Cutting a seven-site cluster with 14 bonds into fragments: lower bounds in the Hubbard model

The seven sites have one orbital each, and the 14 bonds are 1–2–…–7, 2–4, 2–6, 2–7, 3–6, 3–7, 4–6, 4–7 and 5–7. The Hamiltonian is H = −t Σ hᵢⱼ + U Σ nᵢ↑nᵢ↓, where hᵢⱼ = Σσ (c†ᵢσ cⱼσ + h.c.) hops along a bond. Here t = 1 and U = 12, so energies are in units of t.

We bound E₀, the lowest energy of this finite lattice model with six electrons, using interacting pieces of at most six sites.

Bounds are rounded outwards (lower ones down, upper ones up, after a tiny safety margin that can shift even round values), unless marked “about”. Gaps and percentages come from the printed numbers.

From above, the best determinant found, which breaks spin symmetry with |n↑ − n↓| up to 0.98, gives −3.296 and a Lanczos vector of spin 0 over 1225 determinants gives E₀ ≤ −4.308, with a hopping energy of −5.78. For a lower bound, put xᵢ = nᵢ − 1 and qᵢ = xᵢ²/2. Since Σxᵢ = −1, the on-site terms equal 12Σqᵢ − 6, and any multiple μ(Σxᵢ + 1) can be subtracted. If H is cut into pieces, E₀ is at least the sum of their lowest eigenvalues, each taken over all electron numbers N and spins S (Anderson's bound).

Start with the bonds. Each term is shared equally among those of the 14 pieces that contain it. Here μ = −6. Like pieces share a row.

piece | how many | N, S | energy ≥
−h₁₂ + 12q₁ + 2.4q₂ + 6x₁ + 1.2x₂ | 1 | 1, 1/2 | −1.001
−h₂₃ + 2.4q₂ + 3q₃ + 1.2x₂ + 1.5x₃ | 4 | 2, 0 | −1.069
−h₂₄ + 2.4(q₂ + q₄) + 1.2(x₂ + x₄) | 6 | 2, 0 | −1.133
−h₄₅ + 2.4q₄ + 4q₅ + 1.2x₄ + 2x₅ | 3 | 1, 1/2 | −1.001

So E₀ ≥ −1.001 − 4×1.069 − 6×1.133 − 3×1.001 = −15.078. The pieces' ground states disagree: ⟨q₂⟩ is 0.112 in {2, 3} but 0.250 in {1, 2} (the symmetry-averaged trial state has 0.088). Moving a little of a term to the piece where it contributes the higher energy raises the sum.

The next table tunes the shares, then adds a free-electron piece that spans the whole graph (its minimum is −Σ|one-electron levels|), and then lets overlapping pieces trade terms Sᵢ·Sⱼ, xᵢxⱼ and longer hops that cancel in the sum. Each entry has its own tuned μ. A piece that lies inside a larger one is dropped.

pieces | how many | sites in each | equal | tuned | free piece | trades | gap/hopping energy | seconds
bonds | 14 | 2 | −15.053 | −14.765 | −7.949 | −7.949 | 63% | 0.6
stars (a site and its neighbours) | 2 | 6 | −4.836 | −4.431 | −4.431 | −4.415 | 1.9% | 6.2
connected triples | 23 | 3 | −10.964 | −9.112 | −7.501 | −7.198 | 50% | 1.3
connected sets of four | 24 | 4 | −8.046 | −6.208 | −6.155 | −6.078 | 31% | 2.2

For the stars, the three steps remove 77%, 0% and 3% of the equal shares' gap. Without the free piece, the tuned bonds do worse than simply dropping U, which gives about −10.50.

Here is a whole certificate on the stars, with the shares from the column “trades” rounded. Here μ = −3.89, which leaves a constant of −2.11. One piece is left with no terms. A piece's slack is its mean in the trial state less its bound.

piece | copies | N, S | energy ≥ | slack
−h₁₂ − 0.42h₂₃ − 0.36(h₂₄ + h₂₆ + h₂₇) − 0.21(h₃₄ + h₃₆ + h₃₇) − 0.17(h₄₆ + h₄₇ + h₆₇) + 12q₁ + 8.43q₂ + 3.54q₃ + 1.95(q₄ + q₆ + q₇) + 3.89x₁ + 3.1x₂ + 1.25x₃ + 0.67(x₄ + x₆ + x₇) + 0.81x₂x₃ + 0.33(x₂x₄ + x₂x₆ + x₂x₇) + 0.04S₂·S₃ − 0.05(S₂·S₄ + S₂·S₆ + S₂·S₇) − 0.01(S₃·S₄ + S₃·S₆ + S₃·S₇) − 0.02(S₄·S₆ + S₄·S₇ + S₆·S₇) | 1 | 5, 1/2 | −0.667 | 0.059
−0.58h₂₃ − 0.64(h₂₄ + h₂₆ + h₂₇) − 0.79(h₃₄ + h₃₆ + h₃₇) − (h₄₅ + h₅₆ + h₅₇) − 0.83(h₄₆ + h₄₇ + h₆₇) + 3.57q₂ + 8.46q₃ + 10.05(q₄ + q₆ + q₇) + 12q₅ + 0.79x₂ + 2.64x₃ + 3.22(x₄ + x₆ + x₇) + 3.89x₅ − 0.81x₂x₃ − 0.33(x₂x₄ + x₂x₆ + x₂x₇) − 0.04S₂·S₃ + 0.05(S₂·S₄ + S₂·S₆ + S₂·S₇) + 0.01(S₃·S₄ + S₃·S₆ + S₃·S₇) + 0.02(S₄·S₆ + S₄·S₇ + S₆·S₇) | 1 | 3, 1/2 | −1.647 | 0.056

So E₀ ≥ −2.11 − 0.667 − 1.647 = −4.424. The slacks add up to 0.115, which is this certificate's gap up to rounding, and 51% of that lies in the piece on {1, 2, 3, 4, 6, 7}. The best entry in the table of all the cuts gives −4.415 ≤ E₀ ≤ −4.308.